Extinction rate of a population with one-way infection, coalescence and erosion

Each site of an infinite chain is empty (0) or holds a particle (1). Strings of adjacent sites change as follows:
1 → 0 at rate 1
10 → 11 at rate 0.75
11 → 10 and 11 → 01 at rate 0.5 each
10 → 00 and 01 → 00 at rate 1 each
Bound the gap α above the empty state: the supremum of the rates at which the mean particle number decays exponentially from every finite start.

Bounds are rounded outwards (lower ones down, upper ones up). Percentages come from the printed bounds.

Let [w] count the occurrences of a pattern w, with * for any site, and let a prime denote the expected rate of change. Empty sites can be eliminated, as in [10] = [1] − [11]. Then
[1]′ = −2.25[1] + 0.25[11]
[11]′ = 0.75[1] − 5.75[11] + 0.75[1*1] + 0.25[111]
[1*1]′ = 0.75[11] − 6[1*1] + 0.25[111] + 0.75[1**1] + 0.5[1*11] − 0.25[11*1]

Lower bounds. These equations need not close. It is enough to find a combination F, at least a multiple of the particle number, with F′ ≤ −γF in every finite configuration; then α ≥ γ.
- F = [1] has F′ = −2.25[1] + 0.25[11]. On the configurations 1, 11, 101, 111, 1001, 1011, 1101, 1111, −F′/F is 2.25, 2.13, 2.25, 2.08, 2.25, 2.17, 2.17, 2.06. In general −F′ − 2F = 0.25[01] ≥ 0, so α ≥ 2.
- F = 12[1] + [11] has F′ = −26.25[1] − 2.75[11] + 0.75[1*1] + 0.25[111]. On the configurations 1, 11, 101, 111, 1001, 1011, 1101, 1111, −F′/F is 2.19, 2.21, 2.16, 2.19, 2.19, 2.18, 2.18, 2.18. In general −F′ − 2.12F = 0.06[1] + 0.38[11] + 0.75[001] + [011] ≥ 0, so α ≥ 2.12.
- F = 30[1] + 2[11] + [1*1] = 30[1] + 2[11] + [101] + [111] has F′ = −66[1] − 3.25[11] − 4.5[1*1] + 0.75[111] + 0.75[1**1] + 0.5[1*11] − 0.25[11*1]. On the configurations 1, 11, 101, 111, 1001, 1011, 1101, 1111, −F′/F is 2.20, 2.18, 2.24, 2.19, 2.19, 2.20, 2.21, 2.19. In general −F′ − 2.16F = 0.29[1] + 0.16[010] + 1.34[101] + 0.43[111] + 0.75[0001] + 0.5[0101] + [0111] + 1.25[1010] ≥ 0, so α ≥ 2.16.

Upper bounds. Ending the process once its particles span more than 3 sites only speeds the decay. The shapes 1, 11, 101, 111 then have the generator G = [[−3.75,0.75,0,0], [5,−5.75,0,0.75], [6,0,−7.5,0.75], [0,5,2,−7.75]]. The vector f = (14, 27, 20, 32) has −Gf = (32.25, 61.25, 42, 73) ≤ 2.31f, so α ≤ 2.31. Widths 2, 4, 6, 9, 12 with f optimized give 2.58, 2.217, 2.1953, 2.19413, 2.19412 (the last in 4 s).

An F with F′ ≥ −γF likewise gives α ≤ γ. Linear programs over the patterns up to each length, verified in integers, give:
length | α ≥ | α ≤ | seconds
1 | 2.00 | 2.250 | 0.2
2 | 2.138 | 2.1973 | 0.2
3 | 2.181 | 2.19429 | 0.2
4 | 2.1913 | 2.19413 | 0.2
5 | 2.19351 | 2.19412 | 0.3
6 | 2.19398 | 2.19412 | 0.5
8 | 2.19409 | 2.19412 | 11

So 2.19409 ≤ α ≤ 2.19412, a width of 0.0014% of the upper bound. Counts of single sites reach 91% of the upper bound.